A rank-one comparison for the transverse-field Ising model on the complete bipartite graph of 2 + 3 sites

Each site has a spin ½ with Pauli matrices X, Y, Z, and a string is a product of these. Enclose the lowest eigenvalue E₀ of
  (a) H = −Z₁Z₃ − 2Z₁Z₄ − 2Z₁Z₅ − 2Z₂Z₃ − 2Z₂Z₄ − Z₂Z₅ − 3X₁ − 3X₂ − 3X₃ − 2X₄ − 3X₅
  (b) H = −Z₁Z₃ + Z₁Z₄ + Z₁Z₅ + 2Z₂Z₃ + 2Z₂Z₄ − Z₂Z₅ − 3X₁ − 4X₂ − 4X₃ − 3X₄ − 3X₅
  (c) H = 2Z₁Z₃ + 2Z₁Z₄ + 2Z₁Z₅ + 2Z₂Z₃ + 2Z₂Z₄ + 2Z₂Z₅ − 3X₁ − 3X₂ − 3X₃ − 3X₄ − 3X₅

Bounds, including intermediate ones, are rounded outwards (lower ones down, upper ones up). Percentages come from the rounded numbers as printed.

(a) Write H = T + V, with T the field. Flipping all spins changes neither. In the Z basis and in binary order from all up, with the first spin kept up, V = −10, −4, −2, 4, −4, 2, 4, 10, 0, 2, 0, 2, −2, 0, −2, 0. Adding the two minima gives E₀ ≥ −14 − 10 = −24.

By Perron–Frobenius the ground state is even under that flip, and an even excitation of T's ground state φ reverses at least two X's. In the even sector, T's lowest level is −14 and its next is Δ = 2(2 + 3) = 10 higher, so there T ≥ −4 − 10|φ⟩⟨φ|. With D = V + 12.56, this gives H + 16.56 ≥ D − Δ|φ⟩⟨φ|. As D is positive, the right side is nonnegative just when ⟨φ|D⁻¹|φ⟩ ≤ 1/Δ, and φ weights all configurations equally. Counting equal values of V together, 16⟨φ|D⁻¹|φ⟩ is
  1/2.56 + 2/8.56 + 3/10.56 + 4/12.56 + 3/14.56 + 2/16.56 + 1/22.56 ≤ 1.5980 ≤ 16/10,
which proves E₀ ≥ −16.56.

For an upper bound, start from the state with X₁ = X₂ = X₃ = X₄ = X₅ = 1. With c = cos θ and s = sin θ, U = exp(iθG/2) has U†PU = cP + i·sPG if P anticommutes with G. Apply U in turn for
  G = Z₁Y₄, c₁ = 12/13, s₁ = 5/13
  G = Y₂Z₄, c₂ = 12/13, s₂ = 5/13
  G = Z₂Y₃, c₃ = 12/13, s₃ = 5/13
  G = Z₁Y₅, c₄ = 12/13, s₄ = 5/13
Only products of the fixed strings have nonzero means in the starting state, so ⟨Z₁Z₃⟩ = s₁s₂s₃ = 125/2197, ⟨Z₁Z₄⟩ = s₁ = 5/13, ⟨Z₁Z₅⟩ = s₄ = 5/13, ⟨Z₂Z₃⟩ = s₃ = 5/13, ⟨Z₂Z₄⟩ = s₂ = 5/13, ⟨Z₂Z₅⟩ = s₁s₂s₄ = 125/2197, ⟨X₁⟩ = c₁c₄ = 144/169, ⟨X₂⟩ = c₂c₃ = 144/169, ⟨X₃⟩ = c₃ = 12/13, ⟨X₄⟩ = c₁c₂ = 144/169, ⟨X₅⟩ = c₄ = 12/13. This gives ⟨H⟩ = −125/2197 − 2·(5/13) − 2·(5/13) − 2·(5/13) − 2·(5/13) − 125/2197 − 3·(144/169) − 3·(144/169) − 3·(12/13) − 2·(144/169) − 3·(12/13) ≤ −15.5457.

Hence −16.56 ≤ E₀ ≤ −15.5457, a gap of 66% of the trial energy's depth below the lowest level of the field alone (at −14). Numerically (uncertified) E₀ ≈ −15.9598, so the lower bound has 59% of the slack.

(b) Now V = 4, 4, −2, −2, 2, 2, −4, −4, −2, −6, 0, −4, 4, 0, 6, 2. Adding the two minima gives E₀ ≥ −17 − 6 = −23.

In the even sector, T's lowest level is −17 and its next is Δ = 2(3 + 3) = 12 higher, so there T ≥ −5 − 12|φ⟩⟨φ|. With D = V + 12.99, this gives H + 17.99 ≥ D − Δ|φ⟩⟨φ|. Then 16⟨φ|D⁻¹|φ⟩ is
  1/6.99 + 3/8.99 + 3/10.99 + 2/12.99 + 3/14.99 + 3/16.99 + 1/18.99 ≤ 1.3331 ≤ 16/12,
which proves E₀ ≥ −17.99.

For an upper bound, take these blocks side by side (unnormalized, with Z = 1 on ↑):
  4|↑↑⟩ + 5|↑↓⟩ + 5|↓↑⟩ + 4|↓↓⟩ on sites 1 and 5, with ⟨X₁⟩ = ⟨X₅⟩ = 40/41, ⟨Z₁⟩ = ⟨Z₅⟩ = 0, ⟨Z₁Z₅⟩ = −9/41
  3|↑↑↑⟩ + 4|↑↑↓⟩ + 4|↑↓↑⟩ + 5|↑↓↓⟩ + 5|↓↑↑⟩ + 4|↓↑↓⟩ + 4|↓↓↑⟩ + 3|↓↓↓⟩ on sites 2, 3 and 4, with ⟨X₂⟩ = 31/33, ⟨Z₂⟩ = ⟨Z₃⟩ = ⟨Z₄⟩ = 0, ⟨X₃⟩ = ⟨X₄⟩ = 32/33, ⟨Z₂Z₃⟩ = ⟨Z₂Z₄⟩ = −8/33
A term's mean is the product of its parts' means in the blocks. This gives ⟨H⟩ = −9/41 + 2·(−8/33) + 2·(−8/33) − 3·(40/41) − 4·(31/33) − 4·(32/33) − 3·(32/33) − 3·(40/41) ≤ −17.5883.

Hence −17.99 ≤ E₀ ≤ −17.5883, a gap of 68% of the trial energy's depth below the lowest level of the field alone (at −17). Numerically E₀ ≈ −17.8287, so the upper bound has 60% of the slack.

(c) Now V = 12, 4, 4, −4, 4, −4, −4, −12, 0, 0, 0, 0, 0, 0, 0, 0. Adding the two minima gives E₀ ≥ −15 − 12 = −27.

In the even sector, T's lowest level is −15 and its next is Δ = 2(3 + 3) = 12 higher, so there T ≥ −3 − 12|φ⟩⟨φ|. With D = V + 15.01, this gives H + 18.01 ≥ D − Δ|φ⟩⟨φ|. Then 16⟨φ|D⁻¹|φ⟩ is
  1/3.01 + 3/11.01 + 8/15.01 + 3/19.01 + 1/27.01 ≤ 1.3326 ≤ 16/12,
which proves E₀ ≥ −18.01.

For an upper bound, take these blocks side by side:
  2|↑↑⟩ + 6|↑↓⟩ + |↓↑⟩ + 2|↓↓⟩ on sites 1 and 3, with ⟨X₁⟩ = ⟨X₃⟩ = 28/45, ⟨Z₁⟩ = 7/9, ⟨Z₃⟩ = −7/9, ⟨Z₁Z₃⟩ = −29/45
  2|↑↑⟩ + 6|↑↓⟩ + |↓↑⟩ + 2|↓↓⟩ on sites 2 and 4, with ⟨X₂⟩ = ⟨X₄⟩ = 28/45, ⟨Z₂⟩ = 7/9, ⟨Z₄⟩ = −7/9, ⟨Z₂Z₄⟩ = −29/45
  2|↑⟩ + 5|↓⟩ on site 5, with ⟨X₅⟩ = 20/29, ⟨Z₅⟩ = −21/29
This gives ⟨H⟩ = 2·(−29/45) + 2·(7/9)·(−7/9) + 2·(7/9)·(−21/29) + 2·(7/9)·(−7/9) + 2·(−29/45) + 2·(7/9)·(−21/29) − 3·(28/45) − 3·(28/45) − 3·(28/45) − 3·(28/45) − 3·(20/29) ≤ −16.7860.

Hence −18.01 ≤ E₀ ≤ −16.7860, a gap of 69% of the trial energy's depth below the lowest level of the field alone (at −15). Numerically E₀ ≈ −17.6059, so the upper bound has 67% of the slack.